The transverse-field Ising model on a 7-site fragment of the face-centred cubic lattice, at Γ = 1

With Pauli matrices on 7 sites, H = C − Γ Σ Xᵢ and C = Σ J ZᵢZⱼ over 12 bonds:
J = 2 on 4–6
J = 1 on 3–4, 3–5, 3–6, 3–7
J = −1 on 1–2, 2–3, 2–4, 2–6, 4–5, 5–7, 6–7
Bound the lowest energy E₀.

Bounds are rounded outwards (lower ones down, upper ones up), and the values g(b) are rounded down before they are summed. Errors come from the printed bounds.

C is least, −7, in 6 configurations, such as {3} down, which frustrates 2–3, 4–6. So −7 − 7×1 = −14 ≤ E₀ ≤ −7. Give each site half of its bonds' energy, of size at most ½Σ|J|. Xᵢ anticommutes with that, so E₀ ≥ −√(1² + 0.5²) − 2×√(1² + 1.5²) − √(1² + 2²) − 3×√(1² + 2.5²) ≥ −15.038. That ignores frustration. Sharing out only 0.3C, and bounding the rest by C's minimum, E₀ ≥ −0.7×7 − √(1² + 0.15²) − 2×√(1² + 0.45²) − √(1² + 0.6²) − 3×√(1² + 0.75²) ≥ −13.021.

No off-diagonal element is positive, so E₀ ≥ min Hψ/ψ over configurations, for any ψ > 0 (Barta). Take ψ = r^(C/2) with r = 0.725. If flipping site i raises C by 2bᵢ, then Hψ/ψ = Σ g(bᵢ) with g(b) = −b/2 − 0.725ᵇ, which is at least −2.701 at b = 5, −2.277 at 4, −1.882 at 3, −1.526 at 2, −1.225 at 1, −1 at 0, −0.88 at −1, −0.903 at −2, −1.125 at −3, −1.62 at −4, −2.493 at −5. The worst configuration at each value of C:
C | configurations | down spins of the worst | Hψ/ψ
−7 | 6 | {3} | 3g(3) + g(2) + 3g(1) ≥ −10.847
−5 | 16 | {1,2,3} | g(5) + 2g(3) + g(1) + g(0) + 2g(−1) ≥ −10.45
−3 | 18 | {2,3} | g(5) + 2g(3) + 3g(−1) + g(−2) ≥ −10.008
−1 | 24 | {1,2,3,4,6} | g(4) + 4g(1) + 2g(−3) ≥ −9.427
1 | 30 | {1,2,3,5} | g(3) + 2g(1) + g(0) + g(−1) + 2g(−3) ≥ −8.462
3 | 16 | {2,3,5} | g(3) + g(1) + 2g(−1) + g(−2) + 2g(−3) ≥ −8.02
5 | 6 | {3,4,6} | 3g(1) + g(−1) + g(−2) + 2g(−5) ≥ −10.444
7 | 8 | {1,3,4,6} | 2g(1) + 2g(−1) + g(−4) + 2g(−5) ≥ −10.816
9 | 4 | {2,5} | 3g(−1) + 2g(−3) + g(−4) + g(−5) ≥ −9.003
So Barta's bound is E₀ ≥ −10.847.

The eigenvector certifies −9.86759 ≤ E₀ ≤ −9.86758. It has mean X ≈ 0.71, and weight ≈ 0.40 on the 6 minima of C. Optimized Barta and Rayleigh bounds, with sizes counted after symmetry, and errors from that upper end relative to the 2.86758 that it gains below −7:
  log ψ ∝ C (1 parameter): −10.842 (34%) and −9.791 (2.7%)
  a weight per bond (8 parameters): −10.227 (13%) and −9.849 (0.65%)
  + ZᵢZⱼ at distance 2 (12 parameters): −10.120 (8.8%) and −9.8583 (0.32%)
  + all ZᵢZⱼ (13 parameters): −10.105 (8.3%) and −9.8587 (0.31%)
  + any function of each bᵢ (22 parameters): −9.892 (0.85%) and −9.8671 (0.017%)
Minimizing ⟨H⟩ subject only to ⟨O†O⟩ ≥ 0 needs no enumeration. It gives −10.233 (13%; 44 moments) with O spanned by 1 and single Paulis, −10.224 (12%; 92 moments) with bond ZZ too and −9.8686 (0.036%; 436 moments, 0.3 s) with all bond strings.

The two simple lower bounds at other fields, each retuned, with wC shared out among the sites and the rest bounded by C's minimum:
Γ | w | anticommutation ≥ | r | Barta ≥ | E₀ ≤
0.25 | 0.1 | −8.52 | 0.544 | −7.61 | −7.18
3 | 0.95 | −25.06 | 0.865 | −22.88 | −22.14
10 | 1 | −71.36 | 0.9527 | −70.67 | −70.36